Ground-state bootstrap of a loop of three Josephson junctions

Superconducting islands 1 and 2 and the ground, 0, are joined by the junctions 1–0 (area 0.5), 1–2 (area 0.75, flux phase π/2) and 2–0 (area 0.5). A junction of the default area, 1, has capacitance C and Josephson energy 15, in units of e²/2C. A further capacitance 2C joins 1–2. H = 4nᵀc⁻¹n + V, where c is the capacitance matrix in units of C, nⱼ = −i ∂/∂φⱼ counts Cooper pairs, with no cut-off, and
  V = −7.5 cos φ₁ − 7.5 cos φ₂ + 11.25 sin(φ₁ − φ₂).
Bound the ground energy E₀ on both sides.

Bounds, including derived ones, are rounded outwards (lower ones down, upper ones up). Gaps and growth factors come from the printed numbers.

Here c = [3.25, −2.75; −2.75, 3.25], so the charging energy is (13n₁² + 22n₁n₂ + 13n₂²)/3. The ground state is invariant under (φ₁, φ₂) → (−φ₂, −φ₁). For an angle θ, write i[H, θ] = 2κm with [θ, m] = i, and V′ = i[m, V]. The stationarity of m sin tθ is the recursion 2κt⟨m cos tθ m⟩ = ⟨V′ sin tθ⟩ − ½κt³⟨cos tθ⟩. For instance, at t = 1:
  θ = φ₁: κ = 13/3, m = (13n₁ + 11n₂)/13, V′ = (195 sin φ₁ + 165 sin φ₂ + 45 cos(φ₁ − φ₂))/26
    ⟨m cos θ m⟩ = (585 − 338⟨cos φ₁⟩ + 135⟨sin φ₂⟩ − 585⟨cos 2φ₁⟩ − 495⟨cos(φ₁ + φ₂)⟩ + 495⟨cos(φ₁ − φ₂)⟩ + 135⟨sin(2φ₁ − φ₂)⟩)/1352
  θ = φ₁ − φ₂: κ = 4/3, m = 0.5n₁ − 0.5n₂, V′ = 3.75 sin φ₁ − 3.75 sin φ₂ + 11.25 cos(φ₁ − φ₂)
    ⟨m cos θ m⟩ = (45⟨cos φ₁⟩ + 45⟨cos φ₂⟩ − 16⟨cos(φ₁ − φ₂)⟩ − 45⟨cos(2φ₁ − φ₂)⟩ − 45⟨cos(φ₁ − 2φ₂)⟩ + 135⟨sin(2φ₁ − 2φ₂)⟩)/64

For a real periodic F, H is the local energy ε = (H exp F)/exp F plus a positive form in the operators ∂ⱼ − ∂ⱼF. Take
  F = 0.6 cos φ₁ + 0.6 cos φ₂ − 1.5 sin(φ₁ − φ₂)
  ∂₁F = −0.6 sin φ₁ − 1.5 cos(φ₁ − φ₂)
  ∂₂F = −0.6 sin φ₂ + 1.5 cos(φ₁ − φ₂)
  ε = −3.06 − 4.9 cos φ₁ + 0.6 sin φ₁ − 4.9 cos φ₂ − 0.6 sin φ₂ + 0.78 cos 2φ₁ + 1.32 cos(φ₁ + φ₂) − 1.32 cos(φ₁ − φ₂) + 9.25 sin(φ₁ − φ₂) + 0.78 cos 2φ₂ − 0.6 sin(2φ₁ − φ₂) − 0.6 sin(φ₁ − 2φ₂) − 1.5 cos(2φ₁ − 2φ₂)
A sum of squares proves ε ≥ −16.8, so E₀ ≥ −16.8. With more harmonics,
  F = 0.66 cos φ₁ + 0.66 cos φ₂ + 0.19 cos(φ₁ − φ₂) − 2.17 sin(φ₁ − φ₂) + 0.13 cos(2φ₁ − 2φ₂)
  ε = (−76440 − 70854 cos φ₁ + 14322 sin φ₁ − 70854 cos φ₂ − 14322 sin φ₂ + 14157 cos 2φ₁ + 23958 cos(φ₁ + φ₂) − 21146 cos(φ₁ − φ₂) + 114066 sin(φ₁ − φ₂) + 14157 cos 2φ₂ − 462 cos(2φ₁ − φ₂) − 14322 sin(2φ₁ − φ₂) − 462 cos(φ₁ − 2φ₂) − 14322 sin(φ₁ − 2φ₂) − 36328 cos(2φ₁ − 2φ₂) − 8246 sin(2φ₁ − 2φ₂) + 1716 cos(3φ₁ − 2φ₂) + 1716 cos(2φ₁ − 3φ₂) + 988 cos(3φ₁ − 3φ₂) − 11284 sin(3φ₁ − 3φ₂) + 676 cos(4φ₁ − 4φ₂))/15000
Now ε ≥ −16.2, so E₀ ≥ −16.2.

At level L, an operator O combines products of up to L of V's exponentials, and of up to L − 1 with one nⱼ. Every state has ⟨O†O⟩ ≥ 0, and the ground state is stationary and has ⟨O†[H, O]⟩ ≥ 0 too. The least and greatest ⟨H⟩ that they allow bound E₀, by exactly checked semidefinite duals. The gap is from the lower bound to the best trial energy, relative to the zero-point energy, E₀ − min V ≈ 7.55.

L | operators | lower, from ⟨O†O⟩ alone | lower | upper | gap | seconds
1 | 9 | −15.93 | −15.82 | none | 0.067 | 0.07
2 | 33 | −15.346 | −15.3180 | −14.49 | 5.5×10⁻⁴ | 0.4
3 | 75 | −15.3189 | −15.313848 | −15.268 | 2.5×10⁻⁶ | 4

Trial states give E₀ ≤ −11.81 (a product state) and E₀ ≤ −15.313829 (all |nⱼ| ≤ 15). With constraints left out at level 2:

restriction | lower | distance from the best trial energy grows by
only multiples of one term's angle | −15.3229 | ×2.2
⟨O†[H, O]⟩ ≥ 0 only at level 1, stationarity kept | −15.343 | ×7.0
no product of two exponentials | −15.350 | ×8.7
no new operator uses φ₁ or φ₂ | −15.67 | ×85
no new operator uses φ₁ − φ₂ | −15.335 | ×5.1

The constraints bound other means too. The last two columns are uncertified.

mean of | certified at level 2, with ⟨H⟩ ≤ the trial energy | an optimum of ⟨O†O⟩ ≥ 0 at level 1 | product state
cos φ₁ | [0.6275, 0.6307] | 0.63 | 0.68
sin(φ₁ − φ₂) | [−0.83689, −0.83599] | −0.84 | −0.58
n₁² | [1.1756, 1.1807] | 1.04 | 0.58
n₁n₂ | [−0.9120, −0.9081] | −0.82 | 0 within 10⁻⁴
cos(φ₁ − φ₂) | [0.2933, 0.2949] | 0.30 | 0.28

O = cos φ₁ + 0.6 sin φ₁ − cos φ₂ + 0.6 sin φ₂ has zero mean, ⟨O[H, O]⟩ ≤ 12.256 and ⟨O²⟩ ≥ 1.313, so E₁ − E₀ ≤ 9.335 (diagonalization gives 5.525). With a flux phase of 0 on junction 1–2 instead, level 2 and a trial state put E₀ in [−18.0286, −18.0207], lower by at least 2.70. With a flux phase of π on junction 1–2 instead, level 2 and a trial state put E₀ in [−9.4492, −9.4451], higher by at least 5.86. The harmonic approximation min V + ½Σω, with min V ≈ −22.866 and ω ≈ 6.01, 9.97, gives −14.876, which is provably too high.